Inner projections for two fermions on a ring, with dipolar repulsion

Two spin-polarized fermions on a ring have H = ½(p₁² + p₂²) + V, with V = 5/r³ along the chord r, for unit radius. E is the lowest level with total angular momentum 0.

Bounds are rounded outwards (lower ones down, upper ones up). Gaps come from the printed numbers.

Write the state as f(r) times the free state with momenta −1 and 1. On f, H = 1 + K + V, and means ⟨…⟩ have the weight r²(4 − r²)^(1/2) on [0, 2]. Here Krᵏ = ¼k(k + 4) rᵏ − k(k + 1) rᵏ⁻², so Kr = −2/r + (5/4)r and Kr² = −6 + 3r². Its levels are 0, 3, 8, … ⟨Krᵏ⟩ = 0 and ⟨r⟩ = μ = (64/15)/π ≈ 1.358122 give ⟨r⁻¹⟩ = (5/8)μ, ⟨r²⟩ = 2, ⟨r³⟩ = (16/7)μ, ⟨r⁴⟩ = 5, ⟨r⁵⟩ = (128/21)μ, ⟨r⁶⟩ = 14 and ⟨r⁷⟩ = (4096/231)μ.

Schwarz's inequality gives V ≥ |g⟩⟨g|/⟨g²/V⟩ for any g. Choosing g = (K − ε)f makes this weaker repulsion solvable: it lifts as many of K's levels above ε as the quadratic form G = ⟨fg⟩ + ⟨g²/V⟩ has negative directions. Try f = 1, with Kf = 0 and 1/V = r³/5:
⟨r³f²⟩ = ⟨r³⟩ = (16/7)μ.
So G ≈ 0.62086ε² − ε, negative from 0 to 1.611. Hence E − 1 ≥ 1.610.

At ε = 1.946, one level must be lifted:
f = 1 − 1.8r − 2.4r²
g = 3.6/r + 12.454 + 1.2528r − 2.5296r²
⟨fg⟩ ≈ ⟨3.6/r + 5.974 − 29.8044r − 34.67424r² + 1.54656r³ + 6.07104r⁴⟩ ≈ −65.6406
⟨g²/V⟩ ≈ ⟨2.592r + 17.93376r² + 32.824455r³ + 2.5983245r⁴ − 12.287554r⁵ − 1.2676332r⁶ + 1.2797752r⁷⟩ ≈ 65.6306.
G ≈ −0.0100 < 0, so E − 1 ≥ 1.946. Bazley's projection on 1, 2, 4, 8 and 16 of K's eigenfunctions gives 1.610, 1.940, 1.95039, 1.95089 and 1.95103002.

Building f from the first n of 1, r, r², …, with Rayleigh–Ritz in r, r², r³, …, encloses E − 1. Gaps are relative to V's shift of this level, about 1.95.
n | lower | upper | gap | time
2 | 1.889 | 1.957 | 3.5% | 10 ms
3 | 1.9462 | 1.9519 | 0.29% | 10 ms
4 | 1.95074 | 1.95157 | 0.043% | 10 ms
6 | 1.950991 | 1.951047 | 0.0029% | 20 ms
8 | 1.9510270 | 1.9510324 | 0.00028% | 30 ms
12 | 1.951030819 | 1.951030897 | 4.0×10⁻⁶% | 60 ms
So 2.951030819 ≤ E ≤ 2.951030897.